Torsional levels of chlorodifluoro(fluoromethyl)silane

Let φ be the Cl–Si–C–F dihedral angle of chlorodifluoro(fluoromethyl)silane (SMILES FC[Si](F)(F)Cl). In cm⁻¹, on 2π-periodic functions,

H = −(d/dφ)F(d/dφ) + V, F = 0.913 + 0.023 cos φ + 0.058 cos 2φ,
V = 353 − 20 cos φ − 48 cos 2φ + 325 cos 3φ.

V was fitted to MP2/def2-TZVP energies along a relaxed scan (rms error 2 cm⁻¹), and F to the inverse reduced moment of inertia; the rounded numbers define H. Let E₀ < E₁ < … be the levels whose states are even in φ. Bound the ground level E₀ and the spacings above it, and find what they prove about the shape of chlorodifluoro(fluoromethyl)silane. All claims are about this model, not about experiment.

Bounds, including derived ones, the tabulated min U and any figure marked "at least", are rounded outwards (lower ones down, upper ones up). Percentages come from the printed numbers.

Between 0° and 180°, V peaks at 0° (610.0) and 119° (712.7). The well at 58° has V = 40.224 and V″ = 2835.14, so its harmonic quantum is √(2·0.899821·2835.14) = 71.430 and its harmonic ground level 75.939. The well at 180° has V = 0.000 and V″ = 3097.00, so its harmonic quantum is √(2·0.948000·3097.00) = 76.628 and its harmonic ground level 38.314.

For any S(φ), Barta's inequality with exp S gives E₀ ≥ min U, where U = V − (FS′)′ − FS′². A cosine series S makes U a polynomial in cos φ, whose minimum is checked by Sturm's theorem.

S = −6.9 cos φ gives U ≈ 332.0 − 26.4 cos φ − 27.8 cos 2φ + 324.7 cos 3φ + 0.7 cos 4φ, with the minima 6.7 at 59° and 6.5 at 180°.

S = −10.1 cos φ + 4.8 cos 2φ gives a U with the minima 27.8 at 58° and 27.8 at 180°.

S = −9.99 cos φ + 4.75 cos 2φ − 1.174 cos 3φ gives a U with the minima 37.306 at 58° and 37.297 at 174°.

cosines in S | best min U found | distance to the upper bound 37.713175, relative to the zero-point energy 37.7 | time
1 | 6.5 | 83% | 80 ms
2 | 27.7 | 27% | 100 ms
3 | 37.29 | 1.1% | 100 ms
4 | 37.7073 | 0.016% | 200 ms
6 | 37.713171 | 1.1×10⁻⁵% | 400 ms

Excited levels need another argument. Keep cos mφ for m ≤ M. Within the omitted waves H ≥ 0.853m², and only the first 3 of them couple back, so a finite matrix bounds every level from below. That floor passes E₁ only from m ≈ √(75.45/0.853) = 9.4. The upper ends are Ritz values, and the results after this table use M = 36. Rows that would repeat the one above are left out.

M | E₀ | E₁ | time
6 | [−55, 66] | [−28, 102] | 6 ms
12 | [27, 40] | [56, 77] | 10 ms
18 | [37.683, 37.734] | [75.407, 75.465] | 10 ms
24 | [37.713133, 37.713229] | [75.44514, 75.44526] | 20 ms
30 | [37.713174, 37.713175] | [75.445194, 75.445195] | 30 ms

In this table Barta's bound with 4 cosines is passed at M = 24. The lowest harmonic level, 38.314, is too high by at least 0.60.

With E₁ in [75.445194, 75.445195], the spacing E₁ − E₀ is 37.732 to 37.733. The same truncation works in the other sector, where the bounds are subtracted before rounding. Among sin mφ, the lowest level is 37.732 to 37.733 above E₀. E₀ is about 572.3 below the lowest peak, at 0°.

Which levels belong to the well at 58°? A Ritz vector's residual, over the certified distance to the neighbouring levels, bounds the error in any probability (Davis–Kahan), here by 4×10⁻⁶. The weights from 0° to 119°, with its symmetric images, are:

level | energy | weight
E₀ | [37.713174, 37.713175] | ≤ 0.001
E₁ | [75.445194, 75.445195] | ≥ 0.999

So E₁ is the first of these levels to lie mostly in that range, and it is below the well's rim, 712.7. That conformer of chlorodifluoro(fluoromethyl)silane is 37.732 to 37.733 cm⁻¹ above the ground level. Against the well at 180°, the minima alone would say 40.22, and the harmonic levels 37.63.

Gaps and ratios use the printed bounds unless stated. Intermediate decimals and uncertified values are each rounded from full precision, but the harmonic levels and the differences between wells use the printed ones.